Moment hierarchy for a compass-type model on a 1/2-depleted body-centred cubic lattice, K = (1, 1)

Spins 1/2 with Pauli matrices σ = (X, Y, Z) sit on an infinite body-centred cubic lattice with 1/2 of its sites removed. Its 3D cell has four sites (A1, A2, B1, B2), and B1(0,1,−1) is B1 shifted by (0,1,−1) cells. Each cell's six bonds form two symmetry classes:
class 1, K₁ = 1: x-bonds A1–B1(0,1,−1), A1–B2; y-bonds A2–B1, A2–B2(−1,0,0) (making chains)
class 2, K₂ = 1: z-bonds A1–A2, A1–A2(0,0,−1) (making chains)
H = Σ K σᵞᵢσᵞⱼ counts each bond once. Here γ is the bond's own axis. Bound the ground-state energy per site, e.

Bounds and proved ranges are rounded outwards (lower ends down, upper ends up). Gaps and percentages come from the printed numbers.

Let k₁, k₂ be the means of ⟨σᵞσᵞ⟩ over each class. Then e = k₁ + 0.5 k₂. A symmetry that permutes the bonds' axes permutes X, Y and Z with them, by a rotation that includes time reversal if the permutation is odd. Squares give a first bound. Products are symmetrized, so that anticommuting strings cancel, and a string outside H is bounded by ±1.
Call A1 site 0 and B2, B1(0,1,−1), A2, A2(0,0,−1) sites 1 to 4, with T₁ = X₀X₁+X₀X₂ and T₂ = Z₀Z₃+Z₀Z₄. For V = 2.8 + T₁ + T₂,
  0 ≤ V² = 7.84 + 5.6 T₁ + 5.6 T₂ + T₁² + 2T₁T₂ + T₂².
On average T₁ = 2k₁, T₂ = 2k₂, T₁² ≤ 4, T₁T₂ = 0 and T₂² ≤ 4, so 11.2 k₁ + 11.2 k₂ ≥ −15.84.
Call B1 site 0 and A1(0,−1,1), A2 sites 1 to 2, with T₁ = X₀X₁+Y₀Y₂. For V = 1.4 + T₁,
  0 ≤ V² = 1.96 + 2.8 T₁ + T₁².
On average T₁ = 2k₁ and T₁² = 2, so 5.6 k₁ ≥ −3.96.
Multiplying by 0.04464 and 5/56 and adding gives e ≥ −1.06067 + R, with the remainder R = 0.00004 k₁ + 0.00004 k₂ (rounded away from zero). Since k₁ ≥ −1 and k₂ ≥ −1, R ≥ −0.00008. So e ≥ −1.0608.

Any state bounds e from above. These repeat a unit along the given cell vectors, perhaps with commuting or disjoint gates on top, so that interval arithmetic can evaluate them on the infinite lattice.
optimized unit | repeated by | e ≤
four unentangled spins | (1,0,0) (0,1,0) (0,0,1) | −0.75 + 10⁻⁶
four spins with 6 commuting gates exp(−iθSᶻSᶻ), one a bond, in local axes | (1,0,0) (0,1,0) (0,0,1) | −0.8281
one 12-site cluster | (1,0,−1) (1,−1,1) (0,1,1) | −0.8476
one 12-site cluster joined by three 4-site gates | (1,0,−1) (1,−1,1) (0,1,1) | −0.8608

The matrix ⟨P†Q⟩ over any list of operators is positive semidefinite in every state. A ground state averaged over symmetries keeps its energy, so entries can be equated under translations and 4 point operations, and many vanish or coincide by spin symmetries and time reversal. Optimizing over the remaining entries, or moments, is a semidefinite program, whose dual certificate is verified in interval arithmetic. Lists are centred on A1 and B1, with 1 included, and reach is the sum of an operator's sites' distances from the centre, in bonds. For example, with A1, B2, A2, B1(0,1,−1) as sites 0 to 3, the matrix's real part includes
P \ Q | X₀ | X₁ | X₃ | iY₀Z₂
X₀ | 1 | k₁ | k₁ | −k₂
X₁ | k₁ | 1 | ⟨X₁X₃⟩ | 0
X₃ | k₁ | ⟨X₁X₃⟩ | 1 | 0
iY₀Z₂ | −k₂ | 0 | 0 | 1

rung | operators added (how many at each centre) | moments | e ≥ | relative gap to −0.8608 | uncertified k₁, k₂ | seconds
1 | X, Y, Z to reach 1 (15+9); H's own bond strings to reach 1 (4+2) | 4 | −1.0607 | 23% | −0.71, −0.71 | <0.1
2 | X, Y, Z to reach 7 (735+669); H's own bond strings to reach 9 (116+102) | 640 | −1.0607 | 23% | −0.71, −0.71 | 0.5
3 | other Pauli strings on bonds to reach 13 (2400+2160) | 679 | −0.9550 | 11% | −0.68, −0.55 | 0.7
4 | products of spins two steps apart to reach 6 (810+603) | 1171 | −0.9453 | 9.8% | −0.68, −0.52 | 1
5 | three-spin products to reach 5 (540+351) | 1293 | −0.9140 | 6.2% | −0.64, −0.55 | 2
6 | H's own bond strings to reach 13 (300+270); products of spins two steps apart to reach 10 (2970+2727); three-spin products to reach 10 (2430+1809) | 4472 | −0.9123 | 6.0% | −0.64, −0.55 | 77
Three-spin products live on connected triples.

Starting from rung 5's −0.9140, each group of operators is either dropped or extended by one shell, and the extensions' gains were used to choose rung 6:
operators | e ≥ if dropped | next reach (how many) | moments | e ≥ if extended
X, Y, Z | −0.9171 | not run | – | –
H's own bond strings | −0.9189 | 11 (188+176) | 1952 | −0.9136
other Pauli strings on bonds | −0.9174 | not run | – | –
products of spins two steps apart | −0.9164 | 8 (1746+1359) | 1596 | −0.9137
three-spin products | −0.9453 | 6 (972+729) | 1543 | −0.9136
Dropping three-spin products costs most, 0.0313 or 59% of that rung's gap. Adding other Pauli strings on bonds gained 0.1057 at first, but only 0.0034 of that is lost by dropping them now.

Rung 6 raises the −1.0608 worked out above to −0.9123, with a separate certificate that isn't printed. So −0.9123 ≤ e ≤ −0.8608, which is 0.1108 to 0.1623 below the unentangled state's −0.75. Diagonalizing 16 sites with periods (1,1,0) (1,−1,1) (1,−1,−1) gives an uncertified −0.9122. Minimizing and maximizing a mean under rung 5 and e ≤ −0.8608 bounds it too.
symmetry-averaged mean | rung 6, uncertified | best trial state | proved range
k₁ | −0.637 | −0.604 | −0.706 to −0.483
k₂ | −0.551 | −0.514 | −0.754 to −0.309

At other values of K₂, rung 5 and a state with commuting gates, its repeating unit and angles chosen afresh for each row, give these bounds, beside the rung's uncertified means:
K₂ | e ≥ | e ≤ | relative gap | k₁ | k₂
0.25 | −0.7456 | −0.7125 | 4.6% | −0.70 | −0.34
0.5 | −0.7931 | −0.7285 | 8.9% | −0.69 | −0.41
0.75 | −0.8492 | −0.7697 | 10% | −0.67 | −0.48
1.25 | −0.9856 | −0.9014 | 9.3% | −0.61 | −0.60
1.5 | −1.0631 | −0.9867 | 7.7% | −0.58 | −0.65
2 | −1.2377 | −1.1821 | 4.7% | −0.49 | −0.75